Two-electron density-matrix bounds for cycloheptatriene (C₇H₈), (8e, 8o)

The model geometry is Cs, with these bond lengths in Å: C1–C2 1.35; C1–C7, C2–C3 1.44; C3–C4, C6–C7 1.34; C4–C5, C5–C6 1.50; C1–H1, C2–H2 1.08; C3–H3, C7–H8 1.08; C4–H4, C6–H7 1.08; C5–H5 1.09; C5–H6 1.09. Angles: C6–C5–C4 104°, C3–C4–C5 121°, C2–C3–C4 125°, H5–C5–C4 112°, H6–C5–C4 110°, H4–C4–C5 118°, H3–C3–C4 119°, H2–C2–C3 116°. Dihedrals: C6–C5–C4–C3 −71°, H4–C4–C5–C6 110°, H3–C3–C4–C5 −173°, H2–C2–C3–C4 −154°, C2–C3–C4–C5 about 9°, H5–C5–C4–C3 about 168°, H6–C5–C4–C3 about 47°. H is the Coulomb Hamiltonian of 8 electrons in the 8 natural orbitals of a ¹A′ CASSCF/6-31G solution, with 21 inner orbitals (12 a′, 9 a″) kept full. This finite model is defined by its integrals in double precision, and its lower bounds say nothing about the continuum.

Orbitals (Cs labels; main atomic weights):
1 (a′): σ(C1–C2); C1/C2 2s 41%, C1/C2 2p 40%
2 (a″): σ(C1–H1, C2–H2); H1/H2 1s 48%, C1/C2 2p 38%
3 (a′): σ(C–C, C–H); C1/C2 2p 74%, H1/H2 1s 23%
4 (a′): π(C1–C2); C1/C2 2p 94%
5 (a″): π*(C1–C2); C1/C2 2p 92%
6 (a″): σ*(C–C, C–H); C1/C2 2s 53%, H1/H2 1s 25%
7 (a′): σ*(C1–H1, C2–H2); H1/H2 1s 57%, C1/C2 2p 24%
8 (a″): σ*(C–C, C–H); C1/C2 2p 66%, H1/H2 1s 27%

The determinant Φ with occupations |22220000⟩ lies at −269.5787 hartree. E is H's lowest singlet eigenvalue, in millihartree (mEh) from there, and −E will be called the correlation energy. How closely does each positivity condition bound E, and what does it forbid?

Energy bounds are rounded outwards (lower ones down, upper ones up). The gaps and percentages that follow come from the printed numbers, and are rounded down where marked ≥.

⟨H⟩ is linear in the one- and two-electron density matrices (the moments), so its minimum under conditions that every state obeys is a lower bound, here certified in interval arithmetic. The minimizing moments are called the optimum. With annihilators a, occupations n = a†a and their total N, ⟨B†B⟩ ≥ 0 for any linear combination B of monomials aa (D), a†a† (Q) or a†a (G). For aaa (T1) or a†aa (T2), the three-electron terms cancel in ⟨B†B + BB†⟩ ≥ 0. The moments are spin-invariant, and obey the sum rules ⟨X(N − 8)⟩ = ⟨XS_z⟩ = 0 for X = 1 or a†a. So the 8 electrons form 10 singlet and 18 triplet pairs, as do the 8 holes. The 580 distinct moments fill blocks of these sizes.
operators | A′ | A″
D, Q, spin 0 | 20 | 16
D, Q, spin 1 | 12 | 16
G, spin 0 | 32 | 32
G, spin 1 | 32 | 32
T1, spin 1/2 | 84 | 84
T1, spin 3/2 | 28 | 28
T2, spin 1/2 | 256 | 256
T2, spin 3/2 | 112 | 112

H couples Φ by V = 135 mEh to a function with occupations |22202000⟩ that lies Δ = 695 above it, so those two alone reach about Δ/2 − √(V² + Δ²/4) = −25. Full CI (900 ¹A′ functions) gives a state Ψ with the leading weights |22220000⟩ 0.940, |22202000⟩ 0.025, |22111001⟩ 0.0047, |12211100⟩ 0.0046, |21120011⟩ 0.0034, |11220110⟩ 0.0026 and occupations 1.984, 1.980, 1.978, 1.935, 0.065, 0.020, 0.020, 0.017. Ψ proves E ≤ −93.511 and is numerically exact, so a lower bound's gap to that is its own slack. Among cheaper upper bounds, CISD (83 functions) gives −89.3, CISDT (287 functions) gives −89.5 and CISDTQ (613 functions) gives −93.448.

In the ladder, Pauli caps each spin orbital at one electron. An eigenvalue is the least value of a condition's mean square over B with coefficients of norm 1, and the last column has those below −10⁻⁵ of the next two conditions, at each optimum.
conditions | E ≥ | gap | gap over −E | seconds | eigenvalues
D | −4022 | 3928.489 | 4201% | 0.3 | Q −3.0, G −12
D+Pauli | −2839 | 2745.489 | 2936% | 0.3 | Q −1.0, G −3.5
DQ | −633 | 539.489 | 577% | 0.2 | G −3.0, T1 −0.50
DG | −107.17 | 13.659 | 15% | 0.4 | Q −0.034, T1 −0.031
DQG | −103.09 | 9.579 | 10% | 0.4 | T1 −0.0044, T2 −0.0067
DQG+T1 | −95.78 | 2.269 | 2.4% | 1.2 | T2 −0.0020
DQG+T2 | −93.762 | 0.251 | 0.27% | 8.6 | –
DQG+T1+T2 | −93.761 | 0.250 | 0.27% | 9.1 | –

D alone lets orbital 2 [σ(C1–H1, C2–H2)] hold 3.78 electrons, and Pauli closes 30% of the D gap.

The D+Pauli optimum violates Q, for example on orbitals 1 [σ(C1–C2)] and 3 [σ(C–C, C–H)]. Take B₁ = a†₃↑a†₃↓ and B₂ = a†₁↑a†₁↓.
rounded mean of | Ψ | D+Pauli
B₁†B₁ = (1−n₃↑)(1−n₃↓) = 1 − n₃↑ − n₃↓ + n₃↑n₃↓ | 0.004 | 0.493
B₂†B₂ = (1−n₁↑)(1−n₁↓) = 1 − n₁↑ − n₁↓ + n₁↑n₁↓ | 0.002 | −0.104
B₁†B₂ = a₃↓a₃↑a†₁↑a†₁↓ = a†₁↑a†₁↓a₃↓a₃↑ | 0.002 | −0.884
The last column's −0.104 for B₂ is already impossible, and the cross term makes it worse. For B = B₁ + B₂, ⟨B†B⟩ = 0.493 − 0.104 − 2×0.884 = −1.379, against 0.010 in Ψ. In all, Q closes 80% of the D+Pauli gap. Imposing this 2×2 block alone gives E ≥ −2808, or 1.4% of the gain from Q. All of Q on these 2 orbitals gives E ≥ −2695, or 6.5% of that gain.

The DQ optimum violates G, for example on orbitals 1 [σ(C1–C2)], 4 [π(C1–C2)] and 7 [σ*(C1–H1, C2–H2)]. Take B₁ = a†₄↑a₁↑ and B₂ = a†₄↑a₇↑.
rounded mean of | Ψ | DQ
B₁†B₁ = n₁↑(1−n₄↑) = n₁↑ − n₁↑n₄↑ | 0.032 | −0.213
B₂†B₂ = (1−n₄↑)n₇↑ = n₇↑ − n₄↑n₇↑ | 0.001 | −0.214
B₁†B₂ = (1 − n₄↑)a†₁↑a₇↑ | 0.000 | 0.714
The last column's −0.214 for B₂ is already impossible, and the cross term makes it worse. For B = B₁ − B₂, ⟨B†B⟩ = −0.213 − 0.214 − 2×0.714 = −1.855, against 0.033 in Ψ. In all, G closes 98% of the DQ gap. Imposing this 2×2 block alone gives E ≥ −602, or 5.9% of the gain from G. All of G on these 3 orbitals gives E ≥ −598, or 6.6% of that gain.

The DG optimum violates Q, for example on orbitals 2 [σ(C1–H1, C2–H2)], 4 [π(C1–C2)] and 5 [π*(C1–C2)]. Take B₁ = a†₅↑a†₅↓, B₂ = a†₄↑a†₄↓ and B₃ = a†₂↑a†₂↓.
rounded mean of | Ψ | DG
B₁†B₁ = (1−n₅↑)(1−n₅↓) = 1 − n₅↑ − n₅↓ + n₅↑n₅↓ | 0.961 | 0.959
B₂†B₂ = (1−n₄↑)(1−n₄↓) = 1 − n₄↑ − n₄↓ + n₄↑n₄↓ | 0.026 | 0.033
B₃†B₃ = (1−n₂↑)(1−n₂↓) = 1 − n₂↑ − n₂↓ + n₂↑n₂↓ | 0.005 | 0.007
B₁†B₂ = a₅↓a₅↑a†₄↑a†₄↓ = a†₄↑a†₄↓a₅↓a₅↑ | −0.157 | −0.167
B₁†B₃ = a₅↓a₅↑a†₂↑a†₂↓ = a†₂↑a†₂↓a₅↓a₅↑ | −0.014 | −0.055
B₂†B₃ = a₄↓a₄↑a†₂↑a†₂↓ = a†₂↑a†₂↓a₄↓a₄↑ | 0.003 | −0.012
For B = B₁ + 3B₂ + 3B₃, the last column gives ⟨B†B⟩ = 0.959 + 9×0.033 + 9×0.007 − 6×0.167 − 6×0.055 − 18×0.012 = −0.229, against 0.268 in Ψ. In all, Q closes 30% of the DG gap. Imposing this 3×3 block alone gives E ≥ −106.84, or 8.1% of the gain from Q. All of Q on these 3 orbitals gives E ≥ −106.84, or 8.1% of that gain.

The DQG optimum violates T1, for example on orbitals 3 [σ(C–C, C–H)], 7 [σ*(C1–H1, C2–H2)] and 8 [σ*(C–C, C–H)]. For B = a₈↑a₇↑a₃↑ (braces are anticommutators), {B†, B} = n₃↑n₇↑n₈↑ + (1−n₃↑)(1−n₇↑)(1−n₈↑) = 1 − n₃↑ − n₇↑ − n₈↑ + n₃↑n₇↑ + n₃↑n₈↑ + n₇↑n₈↑ has the mean 0.002 in Ψ, but −0.002 in that optimum. In all, T1 closes 76% of the DQG gap. Imposing this inequality alone gives E ≥ −102.98, or 1.5% of the gain from T1. All of T1 on these 3 orbitals gives E ≥ −102.98, or 1.5% of that gain.

The DQG optimum violates T2, for example on orbitals 2 [σ(C1–H1, C2–H2)], 4 [π(C1–C2)], 5 [π*(C1–C2)], 6 [σ*(C–C, C–H)] and 7 [σ*(C1–H1, C2–H2)]. Take B₁ = a†₇↓a₅↑a₂↑, B₂ = a†₆↓a₆↑a₄↑ and B₃ = a†₅↓a₅↑a₄↑, with {B₁†, B₂} = 0.
rounded mean of | Ψ | DQG
{B₁†, B₁} = n₂↑n₅↑(1−n₇↓) + (1−n₂↑)(1−n₅↑)n₇↓ = n₇↓ + n₂↑n₅↑ − n₂↑n₇↓ − n₅↑n₇↓ | 0.0356 | 0.0369
{B₂†, B₂} = n₄↑n₆↑(1−n₆↓) + (1−n₄↑)(1−n₆↑)n₆↓ | 0.0078 | 0.0071
{B₃†, B₃} = n₄↑n₅↑(1−n₅↓) + (1−n₄↑)(1−n₅↑)n₅↓ | 0.0024 | 0.0029
{B₁†, B₃} = −[n₅↑ + (1−n₅↑)]a†₂↑a†₅↓a₇↓a₄↑ = −a†₂↑a†₅↓a₇↓a₄↑ | −0.0049 | −0.0100
{B₂†, B₃} = [n₄↑ + (1−n₄↑)]a†₅↓a†₆↑a₆↓a₅↑ = a†₅↓a†₆↑a₆↓a₅↑ | −0.0020 | −0.0039
For B = B₁ + B₂ + 3B₃, the last column gives ⟨B†B + BB†⟩ = 0.0369 + 0.0071 + 9×0.0029 − 6×0.0100 − 6×0.0039 = −0.0133, against 0.0236 in Ψ. In all, T2 closes 97% of the DQG gap. Imposing this 3×3 block alone gives E ≥ −103.03, or 0.6% of the gain from T2. All of T2 on these 5 orbitals gives E ≥ −102.49, or 6.4% of that gain.

T2 closes 89% of the DQG+T1 gap. Its eigenvalue −0.0020 at that optimum belongs to B = 0.24 a†₇↓a₆↓a₂↑ + 0.23 a†₇↑a₆↑a₂↑ + 0.22 a†₆↑a₇↑a₂↑ − 0.22 a†₅↑a₆↑a₄↑ − 0.21 a†₂↓a₃↓a₂↑ + …

The optima's moments, here and above, are uncertified. In this selection, n with no arrow counts both spins, and S is an orbital's spin.
rounded mean of | Ψ | DQG+T1+T2 | DQG+T1 | DQG | DQ
n₁ | 1.984 | 1.984 | 1.984 | 1.980 | 1.000
n₂ | 1.980 | 1.980 | 1.979 | 1.976 | 1.000
n₃ | 1.978 | 1.978 | 1.975 | 1.977 | 1.000
n₄ | 1.935 | 1.935 | 1.934 | 1.926 | 1.000
n₅ | 0.065 | 0.065 | 0.068 | 0.075 | 1.000
n₆ | 0.020 | 0.020 | 0.021 | 0.021 | 1.000
n₇ | 0.020 | 0.020 | 0.021 | 0.024 | 1.000
n₈ | 0.017 | 0.017 | 0.018 | 0.020 | 1.000
a†₅↑a†₅↓a₄↓a₄↑ | −0.157 | −0.157 | −0.158 | −0.163 | 0.000
a†₇↑a†₇↓a₂↓a₂↑ | −0.047 | −0.047 | −0.044 | −0.052 | 0.000
a†₈↑a†₈↓a₃↓a₃↑ | −0.041 | −0.041 | −0.043 | −0.050 | 0.000
S₄·S₅ | −0.006 | −0.006 | −0.006 | −0.005 | 0.007
S₂·S₃ | −0.004 | −0.004 | −0.003 | −0.003 | −0.039

So −93.761 ≤ E ≤ −93.511. CISD provably holds at least 89.3/103.09 ≥ 86.6% of the correlation energy by DQG, and 89.3/93.761 ≥ 95.2% by DQG+T1+T2.